Hydrogen in a lens-shaped cavity and an electric field

Hard paraboloids keep an electron to r + z < 2 and r − z < 4, with H = −½∇² − 1/r + z, in atomic units. Enclose E, the lowest level with L_z = 2, in the 3D continuum.

Bounds are rounded outwards (lower ones down, upper ones up), as are the least and greatest ratios before they are added. Gaps come from the printed numbers.

The cavity runs from z = −2 to 1, so the free atom gives E ≥ −1/18 − 2.

With ξ = r + z, η = r − z and ψ = (x + iy)² f(ξ)g(η), r(H − ε)ψ/ψ = α(ξ) + β(η) − 1, where
  αf = −ξf″ − 3f′ + (0.25ξ² − ½εξ)f,
  βg = −ηg″ − 3g′ + (−0.25η² − ½εη)g.
For positive f and g that vanish at the wall, min α + min β ≥ 1 proves E ≥ ε, and max α + max β ≤ 1 proves E ≤ ε, since (H − ε)ψ/ψ then has one sign (Barta). Put ξ = 2t in f and η = 4t in g, with derivatives in t from now on. When a quotient's numerator and denominator are expanded in t^j(1 − t)^(n − j), it is a weighted mean of the ratios of their coefficients.

At ε = 2:
  αf = −½t f″ − 1.5f′ − (2t − t²)f, and a finite α needs f″(1) = −3f′(1),
  f = (1 − t)(13 − 12t + 3t²) = 13 − 25t + 15t² − 3t³,
  α = (37.5 − 48.5t + 37t² − 18t³ + 3t⁴)/(13 − 12t + 3t²),
  with ratios 37.5/13 ≈ 2.8846, 101.5/40 ≈ 2.5375, 116.5/45 ≈ 2.5889, 60.5/22 ≈ 2.7500, 11/4 ≈ 2.7500.
  βg = −0.25t g″ − 0.75g′ − (4t + 4t²)g, and a finite β needs g″(1) = −3g′(1),
  g = (1 − t)(3 + 9t + 8t² − 4t³ − 11t⁴ − t⁵ + 4t⁶) = 3 + 6t − t² − 12t³ − 7t⁴ + 10t⁵ + 5t⁶ − 4t⁷,
  β = (−4.5 − 14.5t − 5.5t² + 16.5t³ − 19t⁴ − 3t⁵ + 48t⁶ − 12t⁷ − 16t⁸)/(3 + 9t + 8t² − 4t³ − 11t⁴ − t⁵ + 4t⁶),
  with ratios −4.5/3 ≈ −1.5000, −50.5/33 ≈ −1.5303, −233/155 ≈ −1.5032, −573/401 ≈ −1.4289, −841.5/614 ≈ −1.3705, −783.5/558 ≈ −1.4041, −423/288 ≈ −1.4688, −89/76 ≈ −1.1711, −10/8 ≈ −1.2500.
Since 2.537 − 1.531 > 1, E ≥ 2.

At ε = 2.4:
  αf = −½t f″ − 1.5f′ − (2.4t − t²)f,
  f = (1 − t)(6 − 4t − t² + t³) = 6 − 10t + 3t² + 2t³ − t⁴,
  α = (15 − 11.4t + 3.6t² − 1.6t³ − 3.4t⁴ + t⁵)/(6 − 4t − t² + t³),
  with ratios 15/6 ≈ 2.5000, 63.6/26 ≈ 2.4462, 108/43 ≈ 2.5116, 90.8/34 ≈ 2.6706, 33.6/13 ≈ 2.5846, 3.2/2 ≈ 1.6000.
  βg = −0.25t g″ − 0.75g′ − (4.8t + 4t²)g,
  g = (1 − t)(2 + 7t + 5t² + 3t³ − 20t⁴ + 9t⁵) = 2 + 5t − 2t² − 2t³ − 23t⁴ + 29t⁵ − 9t⁶,
  β = (−3.75 − 9.35t − 33.85t² + 93.75t³ − 142.4t⁴ + 84t⁵ + 36.8t⁶ − 36t⁷)/(2 + 7t + 5t² + 3t³ − 20t⁴ + 9t⁵),
  with ratios −3.75/2 ≈ −1.8750, −35.6/21 ≈ −1.6952, −168.7/89 ≈ −1.8955, −347/203 ≈ −1.7094, −424.15/252 ≈ −1.6831, −338.2/164 ≈ −2.0622, −99/51 ≈ −1.9412, −10.8/6 ≈ −1.8000.
Since 2.671 − 1.683 < 1, E ≤ 2.4.

Polynomials fitted to flatten α and β do better, and are checked exactly. Numerical solutions guide the fits and each ε. The ranges are taken at ε ≈ E, and gaps are relative to the rise 2.24 above the free level. Degree 2 gave no enclosure.
degree | range of α | range of β | lower | upper | relative gap | seconds
3 | 0.32 | 1.8 | 1.4 | 3.9 | 1.1 | 0.2
4 | 0.14 | 0.98 | 1.89 | 2.89 | 0.45 | 0.2
6 | 0.0013 | 0.028 | 2.170 | 2.190 | 0.0089 | 0.1
8 | 4.2e-6 | 0.0032 | 2.1788 | 2.1809 | 9.4e-4 | 0.2
11 | 5.4e-10 | 7.8e-6 | 2.1798756 | 2.1798808 | 2.3e-6 | 0.2
15 | 1.1e-13 | 4.3e-9 | 2.1798782017 | 2.1798782046 | 1.3e-9 | 0.3
α and β approach the separation constants 2.595 and −1.595 (uncertified).

Varying the coefficient of z:
coefficient of z | lower | upper
−1 | 3.506641 | 3.506642
0 | 2.890355 | 2.890356
1 | 2.179878 | 2.179879
2 | 1.386766 | 1.386767
E is concave in that coefficient, so at 1 the chords give −0.794 ≤ ⟨z⟩ ≤ −0.710.